Critical couplings of the screened Coulomb potential of a 1s cloud, from Birman–Schwinger traces

In the continuum in three dimensions, H = −∇² − g v(r) (ħ = 1, mass ½), with v(r) = (1 + 1/r)e^(−2r). Bound states with ℓ = 3 appear at couplings g₁ < g₂ < …. Bound the first two from the sums Tₙ = Σⱼ gⱼ⁻ⁿ, then repeat for ℓ = 4 and for ℓ = 5.

Bounds are rounded outwards (lower ones down, upper ones up). Percentages come from the printed numbers.

At zero energy the radial function is r³f, with f″ + 8f′/r = −g v f and f(0) = 1. It decays when the Jost function D(g) = f(∞) vanishes. Expanding f = Σ(−g)ⁿfₙ gives f₀ = 1 and fₙ₊₁(r) = ∫₀^r s v(s) [1 − (s/r)⁷] fₙ(s) ds/7, and these nested integrals were enclosed with piecewise Taylor polynomials in 1.0 s. With D = Σ(−g)ⁿdₙ:

d₁ = ∫ r v dr/7 = 3/28 ≈ 0.1071429
d₂ ≈ 0.005311918, d₃ ≈ 0.0001631584, d₄ ≈ 3.506557×10⁻⁶, d₅ ≈ 5.645042×10⁻⁸, d₆ ≈ 7.114629×10⁻¹⁰

Decimals are shown rounded, and later steps use unrounded values. D is the determinant Π(1 − g/gⱼ) of a positive kernel, so T₁ = d₁, T₂ = d₁T₁ − 2d₂, and so on by Newton's identities:

T₂ ≈ 0.01147959184 − 0.01062383645 ≈ 0.0008557554
T₃ ≈ 0.00009168808 − 0.0005691341 + 0.0004894751 ≈ 0.00001202908
T₄ ≈ 1.2888303×10⁻⁶ − 4.5457026×10⁻⁶ + 0.0000174812536 − 0.0000140262285 ≈ 1.981528×10⁻⁷
T₅ ≈ 3.506332×10⁻⁹, T₆ ≈ 6.447844×10⁻¹¹

Positivity means Tₙ^(−1/n) < g₁ < Tₙ₋₁/Tₙ. By Bonferroni's inequalities, the first zero of D cut off at order n is a lower bound for odd n and an upper one for even n. A validated node count gives 51.00 < g₁ < 51.01, and brackets give each printed bound's relative error, from the middle of that interval.

n | Tₙ^(−1/n) | Tₙ₋₁/Tₙ | zero at order n
1 | 9.3 (82%) | none | 9.3 (82%)
2 | 34.1 (33%) | 125.3 (146%) | none
3 | 43.6 (15%) | 71.2 (40%) | 15.6 (69%)
4 | 47.3 (7.3%) | 60.8 (19%) | none
5 | 49.0 (3.9%) | 56.6 (11%) | 22.2 (56%)
6 | 49.9 (2.2%) | 54.4 (6.7%) | none

Four traces also define a 2×2 Ritz problem, (T₁ − gT₂)(T₃ − gT₄) = (T₂ − gT₃)², or g² − 439.7285g + 22375.54 = 0. Its roots G₁ ≈ 58.7284 and G₂ ≈ 381.0001 give g₁ ≤ 58.8, 1.3 times closer than T₃/T₄, and g₂ ≤ 382. Taking G₂⁻⁴ ≈ 4.75×10⁻¹¹ out of T₄ raises that trace's bound from 47.3969 to g₁ ≥ 47.3997, which removes 0.078% of its error. Taking G₁⁻⁴ ≈ 8.4063×10⁻⁸ out of T₄ gives g₂ ≥ 54.4, which is 26% below the node count's g₂ ≈ 73.367.

For ℓ = 4, the kernel is [1 − (s/r)⁹]/9:
d₁ = ∫ r v dr/9 = 1/12 ≈ 0.08333333
d₂ ≈ 0.003270019, d₃ ≈ 0.00008075805, d₄ ≈ 1.415429×10⁻⁶
T₂ ≈ 0.0069444444 − 0.0065400377 ≈ 0.0004044067
T₃ ≈ 0.000033700562 − 0.000272501571 + 0.000242274137 ≈ 3.473128×10⁻⁶
T₄ ≈ 2.89427295×10⁻⁷ − 1.322417669×10⁻⁶ + 6.729837130×10⁻⁶ − 5.661716090×10⁻⁶ ≈ 3.513067×10⁻⁸
Then g² − 710.2007g + 58701.17 = 0, so 73.0 ≤ g₁ ≤ 95.5 and, from T₄, 81 ≤ g₂ ≤ 615.

For ℓ = 5, the kernel is [1 − (s/r)¹¹]/11:
d₁ = ∫ r v dr/11 = 3/44 ≈ 0.06818182
d₂ ≈ 0.002213380, d₃ ≈ 0.00004568630, d₄ ≈ 6.755807×10⁻⁷
T₂ ≈ 0.00464876033 − 0.00442676057 ≈ 0.0002219998
T₃ ≈ 0.000015136348 − 0.000150912292 + 0.000137058900 ≈ 1.282956×10⁻⁶
T₄ ≈ 8.7474240×10⁻⁸ − 4.91369902×10⁻⁷ + 3.114974999×10⁻⁶ − 2.702322932×10⁻⁶ ≈ 8.756405×10⁻⁹
Then g² − 1047.884g + 128179.2 = 0, so 103 ≤ g₁ ≤ 142 and, from T₄, 112 ≤ g₂ ≤ 907.

In these two cases node counts give g₁ ≈ 80.881 and 117.57, and g₂ ≈ 108.47 and 150.38, so g₂/g₁ goes from 1.44 to 1.34 and 1.28. Bargmann's 1/T₁ now falls short of g₁ by 85% and 88%, and T₂^(−1/2) by 39% and 43%. These intervals don't order the second ℓ = 3 level and the first ℓ = 5 level, which the node count puts at g ≈ 73.367 and 117.57.